Partition function of an Ising spin glass on a 2×4 square grid

Spins σ = ±1 on sites a to h have H = −ΣJσσ′ over 10 bonds.
J = 1: ae, bf, cd, cg, ef, fg, gh
J = −1: ab, bc, dh
Bound ln Z at kT = 2.

Bounds are rounded outwards (lower ones down, upper ones up), and the gaps between them come from the printed numbers.

As a trial state, keep only the tree ab, ae, bc, cd, ef, fg, gh. Correlations multiply along it, with t = tanh(1/2) = 0.4621, so the other bonds' J⟨σσ⟩ are: bf via ae, −t³; cg via baef, t⁵; dh via cbaefg, −t⁷. Gibbs–Bogoliubov adds (−t³ + t⁵ − t⁷)/T to 8 ln 2 + 7 ln cosh(1/2), so ln Z ≥ 6.344. Retuning the tree's correlations gives 6.352, with ab moving most, to −0.41.

If a random tree contains each bond with probability ρ, then H is the mean of tree models with couplings J/ρ, and convexity bounds ln Z from above. With the two trees
ab, ae, cg, dh, ef, fg, gh
ae, bc, bf, cd, dh, ef, fg
equally likely, ln Z ≤ 8 ln 2 + 3 ln cosh(1) + 4 ln cosh(1/2) ≤ 7.327. Over all 56 spanning trees, ρ is the effective resistance: 33/56 on bf, cg; 5/7 on bc, fg; 41/56 on ab, ae, cd, dh, ef, gh. That gives 7.205.

Any n sites can hold Σρ ≤ n − 1, and within that limit the best ρ evens out |J|/ρ. The densest part is the whole graph, with Σ|J| = 10 for seven tree bonds. So ln Z ≤ 8 ln 2 + 7 ln cosh(5/7) ≤ 7.197, whatever the signs.

Splitting Z by the relative signs of some spins merges them into one, which feels the sum of their fields. Each line bounds one branch's ln Z with its own best ρ, after any constant ΣJσσ′/T among the merged spins.
b = g: field −a + 2f + h; 7 ln 2 + ln cosh(1) + 2 ln cosh(3/4) + 3 ln cosh(1/2) ≤ 6.1627
b = −g: field −a − 2c − h; 7 ln 2 + ln cosh(1) + 2 ln cosh(3/4) + 3 ln cosh(1/2) ≤ 6.1627
b = g = d: field −a + c + 2f; 6 ln 2 + ln cosh(1) + 2 ln cosh(3/4) + ln cosh(1/2) ≤ 5.2294
b = g = −d: field −a − c + 2f + 2h; 6 ln 2 + 2 ln cosh(1) + 2 ln cosh(3/4) + ln cosh(1/2) ≤ 5.6631
b = −g = d: field −a − c − 2h; 6 ln 2 + ln cosh(1) + 4 ln cosh(1/2) ≤ 5.0732
b = −g = −d: field −a − 3c; 6 ln 2 + ln cosh(3/2) + 3 ln cosh(1/2) ≤ 5.3747
b = g = d = e: field c + 3f; 5 ln 2 + ln cosh(3/2) + ln cosh(1/2) ≤ 4.4413
b = g = d = −e: field −2a + c + f; 5 ln 2 + ln cosh(1) + 2 ln cosh(1/2) ≤ 4.1398
b = g = −d = e: field −c + 3f + 2h; 5 ln 2 + ln cosh(3/2) + ln cosh(1) + ln cosh(1/2) ≤ 4.8751
b = g = −d = −e: field −2a − c + f + 2h; 5 ln 2 + 2 ln cosh(1) + 2 ln cosh(1/2) ≤ 4.5736
b = −g = d = e: field −c + f − 2h; 5 ln 2 + ln cosh(1) + 2 ln cosh(1/2) ≤ 4.1398
b = −g = d = −e: field −2a − c − f − 2h; 5 ln 2 + 2 ln cosh(1) + 2 ln cosh(1/2) ≤ 4.5736
b = −g = −d = e: field −3c + f; 5 ln 2 + ln cosh(3/2) + ln cosh(1/2) ≤ 4.4413
b = −g = −d = −e: field −2a − 3c − f; 5 ln 2 + ln cosh(3/2) + ln cosh(1) + ln cosh(1/2) ≤ 4.8751
The table sums Z over the branches, giving each its own retuned tree for the lower bound. The spins are picked greedily for the upper bound, in an untimed search. Gaps are relative to ln Z − 8 ln 2, which by enumeration is 1.077.
spins merged | ln Z ≥ | ln Z ≤ | gap | time
bg | 6.518 | 6.856 | 31% | 0.06 s
bgd | 6.571 | 6.746 | 16% | 0.05 s
bgde | 6.621 | 6.622 | 0.093% | 0.02 s

Of three rings of 4 bonds, all are frustrated. Enumeration gives the levels −6 (×12), −4 (×40), −2 (×52), 0 (×48), … and ln Z = 6.622. Bethe's choice ρ = 1 gives 6.746, which the bounds already show to be too high. At other temperatures, without branching, ln Z is bounded as follows.
T | tree ≥ | exact | reweighted ≤
8 | 5.59 | 5.62 | 5.66
4 | 5.75 | 5.84 | 5.99
1 | 8.34 | 8.92 | 11.09
1/2 | 13.68 | 14.55 | 20.72